Bounds on ground-state correlations in the extended Hubbard model on the chain of edge-sharing hexagons at n = 5/8

Spin-½ electrons move on an infinite one-dimensional lattice with sites A, B, C and D in each cell. Each cell's bonds, with the far end's cell offset in brackets, are of two types:
  α (legs): A–B, C–D, B–A(1), D–C(1)
  β (rungs): A–C
Coordination numbers are 3 for A and C, and 2 for B and D.

  H = Σ_bonds [−t T_ij + V n_i n_j] + Σ_sites U d_i,

with T_ij = Σ_σ (c†_iσ c_jσ + h.c.), n_i = n_i↑ + n_i↓ and d_i = n_i↑ n_i↓. Here t = 1, V = 1.5 and U = 4. There are n = 5/8 electrons per site, or 5/2 per cell, and e is the ground-state energy per site. What can be proved about ⟨d(A0)⟩ and ⟨S(A0)·S(B0)⟩, with S_i the spin at i, and about other local means, in any ground state averaged over the translations and point symmetries of H? Sites are named by position, so B1 is site B of cell 1.

Bounds and proved ranges are rounded outwards (lower ends down, upper ends up). Percentages and ratios come from the printed numbers.

Averaging also over spin rotations changes none of the means bounded here. The state's expectation values (moments) have the given density, and obey four more kinds of constraint. Minimizing and maximizing a mean over all symmetric moments that do so is a semidefinite program, whose dual certifies the range.

Positivity: ⟨O†O⟩ ≥ 0 for every O on one bond, and for all linear combinations of the following. Operators are taken from windows: those of radius 0 to 3, counted in bonds, around the sites A0 B0 hold 2, 5, 10 and 14 sites. The largest supplies c_i; b_i. That of radius 1 supplies S_i; {n_i, n_i²}; c_i c_i; c†_i c_j; c_i c_j; ñ_i c_j; S_i c_j; c†_i c_j c_j; S_i S_j; S_i c_l. Here a pair i, j is a bond; l is two bonds from i; ñ_i = n_i − 1; b_iσ = (2n_i,−σ − 1)c_iσ. Adjoints and all spin components are included. Positivity is also imposed for all O on the sites A0 B0 C0, A0 B0 A1 and B0 A1 B1. These involve 747 moments and give e ≥ −0.488.

Energy: a ground state lies below every trial state. Uncorrelated sites, filled at random so as to minimize just the on-site terms, have energy 375/512. A Hartree–Fock state in a tripled cell (local spins up to 0.30, hardly any net spin) gives e ≤ −0.288. Matrix-product states of bond dimension 16, 40 and 100 give e ≤ −0.328, −0.364 and −0.375. So the moments' energy is held below −0.375.

Stationarity: ⟨[H, O]⟩ = 0 for every number-conserving O. A search among O of low degree gave 16 independent equations with no new moments, raising the bound to −0.485. An example follows. We write X_ij = Σ_σ (c†_iσ c_jσ + h.c.) n_i,−σ.
O = Σ_σ c†_iσ c_jσ − h.c., with i = B1, j = A1, gives after merging equivalent terms
  −2⟨n(A1)⟩ + 2⟨n(B1)⟩ − 2.5⟨X(A1,B1)⟩ + 2.5⟨X(B1,A1)⟩ + ⟨T(B1,C1)⟩ − ⟨T(A1,A2)⟩ + ⟨T(B0,B1)⟩ − 1.5⟨n(C1) T(A1,B1)⟩ + 1.5⟨n(A1) T(B1,A2)⟩ − 1.5⟨n(B0) T(A1,B1)⟩ = 0.
From the best trial state's unrounded means these terms are about −1.03, 1.47, −0.49, 0.53, 0.18, −0.31, 0.45, −0.58, 0.60 and −0.82, which cancel to two decimals. Without stationarity, the moments found at the lowest and highest ⟨d(A0)⟩ make it 1.10 and −0.93.

Stability: the state is a ground state of H − μN for some chemical potential μ, so ⟨O†[H − μN, O]⟩ ≥ 0. This is imposed for linear combinations of one-site operators from the window of radius 1. Since μ is unknown, they have to conserve N. For Hermitian O it is the sum rule ⟨[O, [H, O]]⟩ ≥ 0:
  O = d(A0) gives 2⟨X(A0,B0)⟩ + ⟨X(A0,C0)⟩ ≥ 0;
  O = n(A0) gives 2⟨T(A0,B0)⟩ + ⟨T(A0,C0)⟩ ≥ 0.

The table has the proved ranges as constraints are added, and then as some are weakened again.
constraints | ⟨d(A0)⟩ | ⟨S(A0)·S(B0)⟩ | seconds
single bonds and energy | 0.000 to 0.365 | −0.343 to 0.077 | 0.1
positivity and energy | 0.000 to 0.166 | −0.185 to 0.007 | 3
+ stationarity | 0.008 to 0.126 | −0.173 to 0.005 | 3
+ stability | 0.008 to 0.126 | −0.173 to 0.005 | 3
all four, with the mean-field ceiling −0.288 | 0.001 to 0.164 | −0.188 to 0.044 | 3
no energy ceiling | 0.000 to 0.522 | −0.259 to 0.157 | 2
no energy ceiling and no stability | 0.000 to 0.548 | −0.259 to 0.157 | 3
For ⟨d(A0)⟩, stationarity narrows the range by 29%. With no ceiling it is 4.4 times as wide. For ⟨S(A0)·S(B0)⟩, stationarity narrows the range by 7.3%. With no ceiling it is 2.3 times as wide.

With all constraints, and P_ij = c†_i↑ c†_i↓ c_j↓ c_j↑ + h.c., the proved ranges are these, beside uncertified values.
mean | bonds apart | proved range | best trial state | mean field
⟨n(A0)⟩ | 0 | 0.399 to 0.724 | 0.513 | 0.467
⟨n(B0)⟩ | 0 | 0.526 to 0.851 | 0.737 | 0.783
⟨d(A0)⟩ | 0 | 0.008 to 0.126 | 0.042 | 0.050
⟨d(B0)⟩ | 0 | 0.004 to 0.124 | 0.049 | 0.062
⟨T(A0,B0)⟩ | 1 | 0.663 to 1.028 | 0.870 | 0.827
⟨T(A0,C0)⟩ | 1 | −0.028 to 1.135 | 0.517 | 0.552
⟨T(B0,B1)⟩ | 2 | −0.241 to 0.832 | 0.447 | 0.289
⟨S(A0)·S(B0)⟩ | 1 | −0.173 to 0.005 | −0.100 | −0.069
⟨S(A0)·S(C0)⟩ | 1 | −0.265 to 0.071 | −0.023 | −0.021
⟨S(A0)·S(A1)⟩ | 2 | −0.233 to 0.097 | −0.024 | −0.009
⟨S(B0)·S(B1)⟩ | 2 | −0.415 to 0.152 | −0.112 | −0.053
⟨S(B0)·S(C0)⟩ | 2 | −0.193 to 0.101 | −0.008 | −0.013
⟨n(A0) n(B0)⟩ | 1 | 0.158 to 0.310 | 0.251 | 0.260
⟨n(A0) n(C0)⟩ | 1 | 0.016 to 0.429 | 0.176 | 0.165
⟨n(A0) n(A1)⟩ | 2 | 0.067 to 0.658 | 0.278 | 0.206
⟨P(A0,B0)⟩ | 1 | −0.024 to 0.132 | 0.050 | 0.066

The sign of the spin correlation is left open for ⟨S(A0)·S(B0)⟩, ⟨S(A0)·S(C0)⟩, ⟨S(A0)·S(A1)⟩, ⟨S(B0)·S(B1)⟩ and ⟨S(B0)·S(C0)⟩. The ranges exclude none of the mean-field values. The energy itself is known to 9.9% of the 1.107 gained over the uncorrelated sites: −0.485 ≤ e ≤ −0.375.